Temple's bound for He₄H₂⁹⁺ as a piece of the face-centred cubic lattice

Nuclei 1–6, of charges 2, 2, 1, 1, 2, 2, are fixed at (0,1,1), (1,0,1), (1,1,0), (2,2,0), (2,3,1) and (3,2,1), in units of 0.8/√2. An electron in ℝ³, at distances r₁, …, r₆ from them, has H = −½Δ − 2/r₁ − 2/r₂ − 1/r₃ − 1/r₄ − 2/r₅ − 2/r₆ in atomic units. We enclose its ground energy E from a trial function's mean ⟨H⟩ and variance σ².

Bounds are rounded outwards (lower ones down, upper ones up), and gaps come from the printed numbers. Each basis's ⟨H⟩ and Eckart's numerator are rounded up, and ρ and Eckart's denominator down.

The point group C₂v makes the sites within {1,2,5,6} and {3,4} equivalent. The distances, which the sums use unrounded, are
site | to 1 | to 2 | to 3 | to 4 | to 5 | to 6 | others' charge/distance, summed | ⟨H⟩ in its 1s orbital
1 | 0 | 0.8 | 0.8 | 1.39 | 1.6 | 1.79 | 6.84 | −8.42
3 | 0.8 | 0.8 | 0 | 0.8 | 1.39 | 1.39 | 9.14 | −6.93

The ground state has no node, so the group leaves it unchanged, and all trial functions below are invariant too. If ρ is at most the next level of that symmetry, then ⟨(H−E)(H−ρ)⟩ ≥ 0, so E ≥ ⟨H⟩ − σ²/(ρ − ⟨H⟩) once ⟨H⟩ < ρ. Birman–Schwinger with N Sturmian shells on each of the 6 sites and a bounded tail certifies these floors under the first three such levels:
N | lowest | second | third | time
2 | −12.2 | −9.01 | −7.54 | 10 ms
4 | −10.3 | −6.95 | −5.98 | 10 ms
6 | −10.1 | −6.75 | −5.80 | 30 ms
8 | −10.1 | −6.72 | −5.77 | 90 ms
12 | −10.1 | −6.70 | −5.76 | 1.3 s
13 | −10.06 | −6.696 | −5.757 | 2.2 s
So take ρ = −6.7.

As a first trial function u, add up
10e^(−2.5rᵢ²) + 7e^(−15rᵢ²) for i = 1,2,5,6;
9e^(−2.5rᵢ²) + 2e^(−15rᵢ²) for i = 3,4.
With T = −½Δ and V = T − H, normalized u has ⟨T⟩ = 2.72, ⟨V⟩ = 12.51, ‖Tu‖² = 22.13, 2⟨Tu,Vu⟩ = 94.85 and ⟨V²⟩ = 175.56. So ⟨H⟩ is in [−9.80, −9.79] and σ² = ‖Hu‖² − ⟨H⟩² ≈ 22.13 − 94.85 + 175.56 − 95.89, from unrounded integrals, is at most 6.95, which gives E ≥ −9.80 − 6.95/3.09 ≥ −12.1.

Now give each site Gaussians with exponents 0.12×2.5ʲ, j = 0–31 for s, 1–10 for p, 1–6 for d and 2–4 for f, and keep their combinations of that symmetry; the interval integrals take 5.8 s. Temple uses the Ritz vector, and Lehmann's bound is Temple's maximized over the basis, which grows in j or in angular momentum, whichever gives the smaller σ². The split is the percentage of σ² within 0.05 of a site, from 0.05 to 0.5, and beyond 0.5 (uncertified).
basis | size | ⟨H⟩ | σ² ≤ | split | Temple | Lehmann | its gap/(−E)
s, j≤3 | 8 | −9.675 | 7.83 | 31/51/18 | −12.31 | −11.61 | 19%
s, j≤6 | 14 | −9.848 | 4.87 | 62/25/13 | −11.40 | −10.93 | 11%
s, j≤10 | 22 | −9.853 | 2.04 | 33/38/29 | −10.51 | −10.43 | 5.7%
sp, j≤10 | 72 | −10.040 | 0.735 | 87/6/7 | −10.27 | −10.17 | 1.3%
sp, j≤15 | 82 | −10.0402 | 0.157 | 43/23/34 | −10.088 | −10.074 | 0.34%
spd, j≤15 | 130 | −10.0465 | 0.0691 | 96/2/2 | −10.068 | −10.062 | 0.15%
spd, j≤20 | 140 | −10.04656 | 0.00937 | 74/14/12 | −10.0494 | −10.0490 | 0.024%
spd, j≤25 | 150 | −10.046568 | 0.00326 | 26/39/35 | −10.04755 | −10.04730 | 0.0073%
spdf, j≤25 | 183 | −10.046630 | 0.00108 | 67/24/9 | −10.04696 | −10.04693 | 0.0030%
spdf, j≤31 | 195 | −10.046630 | 0.000435 | 17/60/23 | −10.04676 | −10.04675 | 0.0012%
In the last row Temple's bound is 0.000435/3.35 ≈ 0.00013 under ⟨H⟩, and beats the Sturmian floor −10.06.

Raising the top exponent from 111759 to 1.1×10⁷ divides σ² by 7.4 and lifts Temple's bound by 0.019, while the unrounded ⟨H⟩ moves by 2×10⁻⁸. A missing cusp costs variance in proportion to (charge × ψ)² at the site. The best ψ has |ψ| = 0.85 at {1,2,5,6} and |ψ| = 0.67 at {3,4}, which, counting every site, predicts shares of 93% and 7%; within 0.05 of the sites, the row spd, j≤15 has 93% and 7%. In the row sp, j≤10, Lehmann's vector cuts Temple's error, measured from −10.046630, 1.8-fold although only 60% of it is the wanted state; 40% is the last row's second Ritz state, at −6.69.

Leaving out some of the 195 functions moves the two unrounded bounds as follows:
left out | ⟨H⟩ rises by | Lehmann falls by
j>10 | 2.1×10⁻⁵ | 0.10
exponents up to 0.3 | 5.5×10⁻⁷ | 2.4×10⁻⁶
p | 0.0074 | 0.047
d | 0.0023 | 0.0087
f | 6.2×10⁻⁵ | 0.00037
those on {1,2,5,6} | 0.11 | 0.18
those on {3,4} | 0.014 | 0.022

With ρ = −9.01 from N = 2, Temple's last gap would be 0.00042 in place of 0.00013. Ignoring symmetry, ρ couldn't exceed the first excited level, about −9.03 (uncertified), which would widen the gap at least 3.2-fold. Lehmann's method with two levels under ρ = −5.76 gives E ≥ −10.04672. Its floor for the second level of this symmetry, with the second Ritz value, puts that level in [−6.69188, −6.69118], which is [3.35475, 3.35554] above E. By Eckart's inequality, at most (⟨H⟩ − E)/(ρ − E) ≤ 9.0×10⁻⁵/3.34 ≤ 2.7×10⁻⁵ of the last Ritz vector's squared norm lies outside the true state. Altogether −10.04672 ≤ E ≤ −10.04663.